Handy–Bessis bounds for the well x⁶ + x⁴ − 10x³ − x

A particle on the whole line has H = p² + V, with V = x⁶ + x⁴ − 10x³ − x and ħ = 2m = 1. Bound the lowest level, E₀.

Bounds, including derived ones, are rounded outwards (lower ones down, upper ones up). Widths come from the printed numbers.

The lowest state has no node, so μₜ = ∫xᵗψ dx are the moments of a positive measure. For a test function h, (H − E)h = R with
  R = −h″ + (x⁶ + x⁴ − 10x³ − x − E)h.
At E = E₀, ∫Rψ dx = 0. Taking h = xᵗ gives
  μₜ₊₆ + μₜ₊₄ − 10μₜ₊₃ − μₜ₊₁ − Eμₜ − t(t − 1)μₜ₋₂ = 0
With μ₀ = 1, in terms of E, μ₁, μ₂, μ₃, μ₄ and μ₅,
  μ₆ = E + μ₁ + 10μ₃ − μ₄
  μ₇ = Eμ₁ + μ₂ + 10μ₄ − μ₅
  μ₈ = 2 − E − μ₁ + Eμ₂ − 9μ₃ + μ₄ + 10μ₅
  μ₉ = 10E + 16μ₁ − Eμ₁ − μ₂ + 100μ₃ + Eμ₃ − 19μ₄ + μ₅

Their Hankel matrix must be positive. For instance,
  μ₄μ₆ − μ₅² = Eμ₄ + μ₁μ₄ + 10μ₃μ₄ − μ₄² − μ₅² ≥ 0
Where that fails, some h has R > 0, which the integral above forbids at E₀. At E = −15,
  h = x⁶ − 10x⁴ − 10x³ + 80x² − 86x + 33.3
  h″ = 30x⁴ − 120x² − 60x + 160
  R = x¹² − 9x¹⁰ − 20x⁹ + 70x⁸ + 3x⁷ + 228.3x⁶ − 876x⁵ + 723.3x⁴ − 563x³ + 1406x² − 1263.3x + 339.5
R is positive, with minimum 1.0 at x ≈ 1.60. As h > 0 too, the local energy E + R/h exceeds E, and E₀ > −15 (Barta).
At E = −9,
  h = x⁸ − 7x⁷ + 16x⁶ − 10x⁵ − 6x⁴ − x³ + 17x² − 17.8x + 6.9
  h″ = 56x⁶ − 294x⁵ + 480x⁴ − 200x³ − 72x² − 6x + 34
  R = x¹⁴ − 7x¹³ + 17x¹² − 27x¹¹ + 80x¹⁰ − 172x⁹ + 127x⁸ − 37.8x⁷ + 131.9x⁶ + 22.2x⁵ − 348.1x⁴ + 105x³ + 242.8x² − 161.1x + 28.1
R is positive, with minimum 0.40 at x ≈ 1.16. Here h changes sign at x ≈ 0.837 and 2.13. Kept only where h < 0, so that hR < 0, the test function is a trial state of energy below E, so E₀ < −9.
The table has the best bounds found as more moments are used, each with an exactly checked h. Diagonalization guides the search for E. The interval's width is relative to the first excitation energy, E₁ − E₀ ≈ 11.0.

moments up to | matrix size | E₀ | width | seconds
x⁶ | 4 | ≥ −19.3 | — | 0.02
x⁸ | 5 | ≥ −19.3 | — | 0.02
x¹⁰ | 6 | ≥ −15.4 | — | 0.03
x¹² | 7 | [−14.2, −0.2] | 1.3 | 0.04
x¹⁴ | 8 | [−14.1, −10.0] | 0.37 | 0.05
x¹⁶ | 9 | [−12.8, −10.3] | 0.23 | 0.05
x²⁰ | 11 | [−12.26, −11.72] | 0.049 | 0.07
x²⁴ | 13 | [−11.941, −11.82] | 0.011 | 0.08
x²⁸ | 15 | [−11.914, −11.889] | 0.0023 | 0.1
x³² | 17 | [−11.9051, −11.9005] | 4.2×10⁻⁴ | 0.2
x⁴⁰ | 21 | [−11.90196, −11.90181] | 1.4×10⁻⁵ | 0.4

Any positive factor may multiply both the measure and the test function, which changes the recursion. With moments up to x²⁰, and factors scaled to the diagonalized state's size:

factor | E₀ | width
exp(−0.05x²) | [−12.23, −11.71] | 0.047
exp(−0.1x²) | [−12.20, −11.70] | 0.045
exp(−0.3x²) | [−12.07, −11.62] | 0.041
exp(−0.01x⁴) | [−12.18, −11.74] | 0.040
exp(−0.02x⁴) | [−12.11, −11.75] | 0.033
exp(−0.06x⁴) | [−11.947, −11.80] | 0.013

With the factor exp(−0.06x⁴),
  R = −h″ + 0.48x³h′ + (0.9424x⁶ + x⁴ − 10x³ + 0.72x² − x − E)h
  0.9424μₜ₊₆ + μₜ₊₄ − 10μₜ₊₃ + 0.24(2t + 3)μₜ₊₂ − μₜ₊₁ − Eμₜ − t(t − 1)μₜ₋₂ = 0
At E = −13.6,
  h = x⁶ − 6x⁵ + 13x⁴ − 14x³ + 11x² − 6.6x + 2.46
  h′ = 6x⁵ − 30x⁴ + 52x³ − 42x² + 22x − 6.6
  h″ = 30x⁴ − 120x³ + 156x² − 84x + 22
  R = 0.9424x¹² − 5.6544x¹¹ + 13.2512x¹⁰ − 29.1936x⁹ + 86.9664x⁸ − 169.93984x⁷ + 207.238304x⁶ − 241.44x⁵ + 247.74x⁴ − 113.92x³ + 1.9712x² − 8.22x + 11.456
R is positive, with minimum 0.25 at x ≈ 1.61. Also h > 0, so E₀ > −13.6.
At E = −10,
  h = x⁸ − 8x⁷ + 20x⁶ − 10x⁵ − 20x⁴ + 13x³ + 12x² − 18x + 7
  h′ = 8x⁷ − 56x⁶ + 120x⁵ − 50x⁴ − 80x³ + 39x² + 24x − 18
  h″ = 56x⁶ − 336x⁵ + 600x⁴ − 200x³ − 240x² + 78x + 24
  R = 0.9424x¹⁴ − 7.5392x¹³ + 19.848x¹² − 27.424x¹¹ + 85.712x¹⁰ − 231.3888x⁹ + 181.3088x⁸ + 64.8368x⁷ − 10.2032x⁶ + 146.08x⁵ − 605.84x⁴ + 226.4x³ + 383.04x² − 265x + 46
R is positive, with minimum 0.89 at x ≈ 1.21. Here h changes sign at x ≈ 0.701 and 2.17, so E₀ < −10.

moments up to | E₀ with this factor | width | seconds
x⁶ | ≥ −18.4 | — | 0.02
x⁸ | [−16.8, 16.6] | 3.0 | 0.04
x¹⁰ | [−15.4, −6.9] | 0.77 | 0.03
x¹² | [−13.1, −6.9] | 0.56 | 0.03
x¹⁴ | [−12.7, −10.4] | 0.21 | 0.04
x¹⁶ | [−12.5, −11.67] | 0.075 | 0.06
x²⁰ | [−11.947, −11.80] | 0.013 | 0.08
x²⁴ | [−11.914, −11.891] | 0.0021 | 0.1
x²⁸ | [−11.9039, −11.9008] | 2.8×10⁻⁴ | 0.2
x³² | [−11.90198, −11.90157] | 3.7×10⁻⁵ | 0.2
x⁴⁰ | [−11.9018859, −11.9018798] | 5.5×10⁻⁷ | 0.3

Let E* be the lowest level for V = x⁶ + 0.5x⁴ − 10x³ − x. With test functions exp(−0.06x⁴) h,
  R = −h″ + 0.48x³h′ + (0.9424x⁶ + 0.5x⁴ − 10x³ + 0.72x² − x − E)h
  0.9424μₜ₊₆ + 0.5μₜ₊₄ − 10μₜ₊₃ + 0.24(2t + 3)μₜ₊₂ − μₜ₊₁ − Eμₜ − t(t − 1)μₜ₋₂ = 0
  μ₆ = (1250E + 1250μ₁ − 900μ₂ + 12500μ₃ − 625μ₄)/1178
  μ₇ = (1250Eμ₁ + 1250μ₂ − 1500μ₃ + 12500μ₄ − 625μ₅)/1178
At E = −16.6,
  h = x⁶ − 6x⁵ + 12x⁴ − 9x³ + 3x² − 2.3x + 2.05
  h′ = 6x⁵ − 30x⁴ + 48x³ − 27x² + 6x − 2.3
  h″ = 30x⁴ − 120x³ + 144x² − 54x + 6
  R = 0.9424x¹² − 5.6544x¹¹ + 11.8088x¹⁰ − 21.4816x⁹ + 72.4272x⁸ − 146.38752x⁷ + 147.71192x⁶ − 162.19x⁵ + 207.265x⁴ − 55.66x³ − 90.424x² + 13.77x + 28.03
R is positive, with minimum 0.13 at x ≈ 1.67. Also h > 0, so E* > −16.6.
At E = −8,
  h = x⁴ − 3x³ + 2.5x² − 2x + 1
  h′ = 4x³ − 9x² + 5x − 2
  h″ = 12x² − 18x + 5
  R = 0.9424x¹⁰ − 2.8272x⁹ + 2.856x⁸ − 13.3848x⁷ + 34.8324x⁶ − 33.48x⁵ + 35.7x⁴ − 38.9x³ + 10.72x² + x + 3
R is positive, with minimum 0.38 at x ≈ 0.950. Here h changes sign at x ≈ 0.723 and 2.18, so E* < −8.
Moments up to x⁴⁰ put E* in [−14.8599662, −14.8599585], and E* − E₀ in [−2.9580864, −2.9580726].